Closed-walk bounds for the Kitaev model on a bond-depleted honeycomb lattice, K = (1, 1, 1, 1)

Spins 1/2, with their three Pauli matrices Γ, sit on an infinite honeycomb lattice with 2/9 of its bonds removed. Its 2D cell has six sites (A1, A2, B1, B2, C1, C2), and A2(−1,0) is A2 shifted by (−1,0) cells. Each cell's seven bonds form four symmetry classes:
class 1, K₁ = 1: B1–C2, B2–C1 (making dimers)
class 2, K₂ = 1: A1–A2, A1–A2(−1,0) (making chains)
class 3, K₃ = 1: A1–C2, A2–C1(0,1) (making dimers)
class 4, K₄ = 1: B1–B2 (making dimers)
A site uses a different Γ for each of its bonds in H = Σ K ΓᵢΓⱼ. Bound the ground-state energy per site, e, without assuming a flux sector.

Bounds are rounded outwards (lower ones down, upper ones up). Gaps come from the printed bounds.

Kitaev's mapping turns H into free Majorana fermions with conserved bond signs uᵢⱼ = −uⱼᵢ = ±1. For the best signs, e = −⟨|ε|⟩/2, averaged over the eigenvalues ε of Mᵢⱼ = iKuᵢⱼ. Row sums show |ε| ≤ 3. The moments μₙ = ⟨εⁿ⟩ count closed walks, and odd loops cancel against their reverses. Let w₁, w₂ be the mean product of iu around these loops, from −1 (π flux) to 1:
w₁: A1–A2–A1(1,0)–C2(1,0)–B1(1,0)–B2(1,0)–C1(1,0)–A2(1,−1)–A1(1,−1)–A2(0,−1)–C1–B2–B1–C2, one 14-site loop a cell
w₂: A1–A2–A1(1,0)–A2(1,0)–A1(2,0)–C2(2,0)–B1(2,0)–B2(2,0)–C1(2,0)–A2(2,−1)–A1(2,−1)–A2(1,−1)–A1(1,−1)–A2(0,−1)–C1–B2–B1–C2, one 18-site loop a cell
With ΣK² = 3 at A1, 2 at B1 and 2 at C1,
  μ₂ = 7/3
  μ₄ = 9
  μ₆ = 124/3
  μ₈ = 209
  μ₁₀ = 3362/3
  μ₁₂ = 6236
  μ₁₄ = 106645/3 + (14/3)w₁
  μ₁₆ = 617923/3 + (320/3)w₁
  μ₁₈ = 3621697/3 + 1476w₁ + 6w₂

Cauchy–Schwarz gives e ≥ −√μ₂/2 ≥ −0.7638. An even polynomial that touches t = |ε| from above at 1 and 2 uses more:
  44 + 75t² − 12t⁴ + t⁶ − 108t = (t − 1)²(t − 2)²(11 + 6t + t²) ≥ 0.
Averaging gives 108⟨|ε|⟩ ≤ 457/3 for any flux. So e ≥ −457/648 > −0.7053.

For a trial sector, take u = 1 along each bond as listed, but −1 on A1–A2, repeated in every cell. Then w₁ = 1 and w₂ = 1, and this sector has μ₄ = 9 and μ₆ = 124/3. Hölder's inequality gives e ≤ −√(μ₂³/μ₄)/2 ≤ −0.5940, and polynomials under |ε| of degree 8, 12, 16, 20 and 60 give −0.6466, −0.6621, −0.6697, −0.6740 and −0.6801. An uncertified band sum is −0.6806.

Any even polynomial above |ε| on [0, 3] bounds e from below once every loop is given its worst flux. A linear program picks one of each degree, and Sturm's theorem checks it. The last two columns describe the uncertified optimum.
degree | loop types | e ≥ | relative gap to −0.6801 | touches at t | w₁, w₂
2 | 0 | −0.7638 | 12% | 1.5 | –
4 | 0 | −0.7323 | 7.7% | 1.3, 3.0 | –
6 | 0 | −0.7025 | 3.3% | 0.9, 2.2 | –
8 | 0 | −0.6973 | 2.5% | 0.9, 2.1, 3.0 | –
10 | 0 | −0.6883 | 1.2% | 0.6, 1.7, 2.4 | –
12 | 0 | −0.6870 | 1.0% | 0.6, 1.6, 2.4, 3.0 | –
14 | 1 | −0.6844 | 0.63% | 0.5, 1.4, 2.0, 2.4 | 1
16 | 1 | −0.6839 | 0.56% | 0.5, 1.4, 1.9, 2.4, 3.0 | 1
18 | 2 | −0.6829 | 0.41% | 0.4, 1.2, 1.7, 2.2, 2.5 | 1, 1
20 | 2 | −0.6826 | 0.37% | 0.4, 1.1, 1.7, 2.2, 2.5, 3.0 | 1, 1

The best lower bound is the table's entry for degree 20, from a separate polynomial that isn't printed. So −0.6826 ≤ e ≤ −0.6801. The 0.0025 between the bounds is too wide for this energy argument to fix the sign of w₁ or w₂.